Flux 0 or π in the Hubbard model on a chain with triangles and three sites per cell

Spin-½ electrons move on an infinite one-dimensional lattice with sites A, B and C in each cell. Each cell's bonds, with the far end's cell offset in brackets, are of four types:
  α: A–B, A–C
  β: B–C
  γ: B–B(1), C–C(1)
  δ: B–C(1)
Coordination numbers are 2 for A, and 5 for B and C.

  H = −Σ_bonds t T_ij + Σ_sites U d_i,

with T_ij = Σ_σ (c†_iσ c_jσ + h.c.), n_i = n_i↑ + n_i↓ and d_i = n_i↑ n_i↓. Here t = 1 and U = 2. In a second model t has the opposite sign on B–C, in every cell. Which has the lower ground-state energy per site e, at n = 1/3, 2/3, 1, 4/3 and 5/3 electrons per site?

Bounds are rounded outwards (lower ones down, upper ones up). Gaps come from the printed numbers.

Only the product of signs around a ring matters. The mean diagonal element of the k-th power of the matrix −t_ij sums closed walks of k steps. For k = 2 to 5 it is 4, −6, 128/3 and −370/3 in the first model, and 4, 6, 128/3 and 370/3 in the second, so rings of three sites tell them apart.

Lower bounds come from Anderson's argument. In a symmetry-averaged state equivalent terms have equal means, so one cell of H − μ Σ n_i has the same mean as any cluster operator h with the same total coefficient for each type of term. That mean is at least the lowest level of h over all particle numbers. The equivalent sites are B ~ C. In the second model the symmetries may change signs of c, so within a type a hopping on a reversed bond counts with a minus sign. The coefficients are optimized on the sites A0 B0 C0 C1, and then on B0 A1 B1 C1 A2 B2 C2 C3, there with T_ij and S_i·S_j allowed on further pairs (S_i the spin at i), in 9 s a point. Sites are named by position, so B1 is site B of cell 1. Upper bounds are from matrix-product states of bond dimension up to 56. The gap between the two is given relative to the energy that the upper bound gains over uncorrelated sites, filled at random so as to minimize just the on-site terms.

For the first model at n = 1, with sites numbered from 1 as listed, the coefficients on four sites, at μ = 1.67, round to
  h = −0.66 T_12 − 1.34 T_13 − T_23 − 2 T_34 − T_24 + 2 d_1 − 0.12 d_2 + 2.65 d_3 + 1.47 d_4 − 1.67 n_1 − 0.72 n_2 − 1.85 n_3 − 0.77 n_4.
With 0, 1, 2, … electrons the lowest levels are about 0.00, −4.54, −8.51, −9.627, −9.628, −9.618, −9.52, −7.13, −4.02. The proved minimum gives e ≥ [−9.6276 + 1.67 × 3]/3 ≥ −1.540. A separate certificate, not shown, has less rounded coefficients, and its own minimum over all particle numbers gives −1.539.

For the second, the coefficients on four sites, at μ = 0.33, round to
  h = −0.66 T_12 − 1.34 T_13 + T_23 − 2 T_34 − T_24 + 2 d_1 − 0.12 d_2 + 2.65 d_3 + 1.47 d_4 − 0.33 n_1 + 0.84 n_2 − 0.8 n_3 − 0.7 n_4.
The levels are about 0.00, −3.11, −5.50, −5.598, −5.608, −5.607, −4.49, −0.52, 4.02. The proved minimum gives e ≥ [−5.6076 + 0.33 × 3]/3 ≥ −1.540. A separate certificate with less rounded coefficients gives −1.539.

The table's other lower bounds, including all those on 8 sites, come from separate certificates that are not shown. Unless stated otherwise, what follows uses the better lower bound in each row.
n | model | lower bound, 4 sites | lower bound, 8 sites | upper bound | uncorrelated sites | gap
1/3 | first | −1.431 | −1.230 | −1.151 | 0 | 6.9%
1/3 | second | −0.882 | −0.831 | −0.757 | 0 | 9.8%
2/3 | first | −1.895 | −1.453 | −1.415 | 0 | 2.7%
2/3 | second | −1.538 | −1.226 | −1.095 | 0 | 12%
1 | first | −1.539 | −1.174 | −1.075 | 0 | 9.2%
1 | second | −1.539 | −1.174 | −1.075 | 0 | 9.2%
4/3 | first | −0.872 | −0.559 | −0.428 | 0.667 | 12%
4/3 | second | −1.229 | −0.786 | −0.748 | 0.667 | 2.7%
5/3 | first | 0.452 | 0.503 | 0.576 | 1.333 | 9.6%
5/3 | second | −0.097 | 0.103 | 0.182 | 1.333 | 6.9%

The second energy minus the first lies, at
  n = 1/3: between −0.831 + 1.151 = 0.32 and −0.757 + 1.230 = 0.473, so the first model is lower.
  n = 2/3: between −1.226 + 1.415 = 0.189 and −1.095 + 1.453 = 0.358, so the first model is lower.
  n = 1: between −1.174 + 1.075 = −0.099 and −1.075 + 1.174 = 0.099, so these bounds do not decide. The energies are in fact equal: up to signs of c the second model reverses every t, and so does particle–hole conjugation.
  n = 4/3: between −0.786 + 0.428 = −0.358 and −0.748 + 0.559 = −0.189, so the second model is lower.
  n = 5/3: between 0.103 − 0.576 = −0.473 and 0.182 − 0.503 = −0.321, so the second model is lower.
The 4-site bounds already decide n = 1/3 and 5/3. By continuity the two energies cross between n = 2/3 and 4/3.